Bound states of a network with seven attractive vertices and two leads

The wires are AB, AI, BC, CD, CE, EG, EH, FI, HJ of length 1; DF of length 2. Half-infinite leads start at F and I. A continuous ψ has the energy ∫ψ′² + Σαψ(vertex)², with α = −3/2 at A, F and J; α = −1 at B and I; α = −1/2 at D and H; α = 0 at C, E and G. Count the levels λ = −κ² below the continuum, and bound them.

Bounds on λ and κ are rounded outwards (lower ones down, upper ones up), and for the supersolution κ coth κℓ is rounded down and κ/sinh κℓ up. Percentages and factors come from the printed bounds, and are rounded up.

For given vertex values, named after the vertices, the least energy is approached with ψ linear on the wires and nearly constant on the leads:

A²/2 + B² + 3C² + D² + 3E² + G² + 3H²/2 + I² − J²/2 − 2AB − 2AI − 2BC − 2CD − 2CE − DF − 2EG − 2EH − 2FI − 2HJ
= (G − E)² − (1/2)(J + 2H)² + (7/2)(H − 2E/7)² + (12/7)(E − 7C/12)² + (1/2)(A − 2B − 2I)² − (B + C + 2I)² + (41/12)(C − 12D/41 + 24I/41)² + (29/41)(D − 41F/58 + 24I/29)² − (41/116)(F + 68I/41)² + (95/41)I².

With three negative squares, there are exactly three negative levels.

Cutting every wire at its midpoint lowers all levels, and forcing ψ = 0 at a vertex's neighbours raises the lowest. Either way, each attractive vertex is left at the centre of a star, whose κ solves one equation.

vertex | cut star | pinned star
A | κ[2 tanh(κ/2)] = 3/2, κ ≤ 1.307 | unbound: Σ1/ℓ = 2 ≥ 3/2
B | κ[2 tanh(κ/2)] = 1, κ ≤ 1.044 | unbound: Σ1/ℓ = 2 ≥ 1
D | κ[tanh(κ/2) + tanh(κ)] = 1/2, κ ≤ 0.602 | unbound: Σ1/ℓ = 3/2 ≥ 1/2
F | κ[1 + tanh(κ/2) + tanh(κ)] = 3/2, κ ≤ 0.752 | unbound: Σ1/ℓ = 3/2 ≥ 3/2
H | κ[2 tanh(κ/2)] = 1/2, κ ≤ 0.723 | unbound: Σ1/ℓ = 2 ≥ 1/2
I | κ[1 + 2 tanh(κ/2)] = 1, κ ≤ 0.624 | unbound: Σ1/ℓ = 2 ≥ 1
J | κ[tanh(κ/2)] = 3/2, κ ≤ 1.981 | κ[coth(κ)] = 3/2, κ ≥ 1.28

So −3.93 ≤ λ₁ ≤ −1.63.

For given vertex values, the least energy plus κ²∫ψ² is a quadratic form. Its matrix Q has the diagonal α + κ×(leads) + Σκ coth κℓ and the off-diagonals −κ/sinh κℓ. At κ = 1.53, (κ coth κℓ, κ/sinh κℓ) is (1.680, 0.696) for ℓ = 1; (1.536, 0.144) for ℓ = 2. Rounded down and applied to (1, 1, 1, 1, 3, 1, 2, 15, 1, 58), Q gives

A: 1.860×1 − 0.696×(1 + 1) = 0.468
B: 2.360×1 − 0.696×(1 + 1) = 0.968
C: 5.040×1 − 0.696×(1 + 1 + 3) = 1.56
D: 2.716×1 − 0.696×1 − 0.144×1 = 1.876
E: 5.040×3 − 0.696×(1 + 2 + 15) = 2.592
F: 3.246×1 − 0.144×1 − 0.696×1 = 2.406
G: 1.680×2 − 0.696×3 = 1.272
H: 2.860×15 − 0.696×(3 + 58) = 0.444
I: 3.890×1 − 0.696×(1 + 1) = 2.498
J: 0.180×58 − 0.696×15 = 0

Such a positive vector with no negative row (a supersolution) makes Q positive semidefinite, so λ₁ ≥ −2.3409. In general Q has one negative pivot for each level below −κ². Take the pivots from A to J.

At κ = 1.525 they are 1.85, 2.09, 4.80, 2.61, 4.92, 3.23, 1.58, 2.75, 3.43, 3.8×10⁻⁶, and at 1.524 the negative one is J's −0.0010, so −2.3257 ≤ λ₁ ≤ −2.3225.
At κ = 0.905 they are 1.02, 0.766, 2.78, 1.44, 3.45, 1.55, 1.04, 1.75, 0.00052, −6.59, and at 0.904 the negative ones are I's −0.014 and J's −0.46, so −0.8191 ≤ λ₂ ≤ −0.8172.
At κ = 0.332 they are 0.573, −0.610, 4.69, 0.902, 2.86, 0.196, 0.692, 1.06, −0.018, 0.062, and at 0.331 the negative ones are B's −0.61, I's −0.045 and J's −0.81, so −0.11023 ≤ λ₃ ≤ −0.10956.

Against those upper bounds, κ² of the deepest cut stars overstates the binding energies by at most 69%, a factor of 2.1 and a factor of 10.0, and the supersolution, with κ set just above the numerical ground state's, overstates the first by at most 0.80%.

With R the inverse of the zero-energy form's matrix, changing one α by −1/Rᵥᵥ makes that form singular, and a level passes through zero.

vertex | α | Rᵥᵥ | the count becomes
A | −3/2 | −74/95 | 2 for α ≥ −8/37 ≈ −0.216
B | −1 | −39/95 | 2 for α ≥ 56/39 ≈ 1.44
C | 0 | 84/95 | 4 for α < −95/84 ≈ −1.13
D | −1/2 | 164/95 | 4 for α < −177/164 ≈ −1.08
E | 0 | 84/95 | 4 for α < −95/84 ≈ −1.13
F | −3/2 | −156/95 | 2 for α ≥ −139/156 ≈ −0.891
G | 0 | 179/95 | 4 for α < −95/179 ≈ −0.531
H | −1/2 | 34/95 | 4 for α < −56/17 ≈ −3.29
I | −1 | 41/95 | 4 for α < −136/41 ≈ −3.32
J | −3/2 | −54/95 | 2 for α ≥ 7/27 ≈ 0.259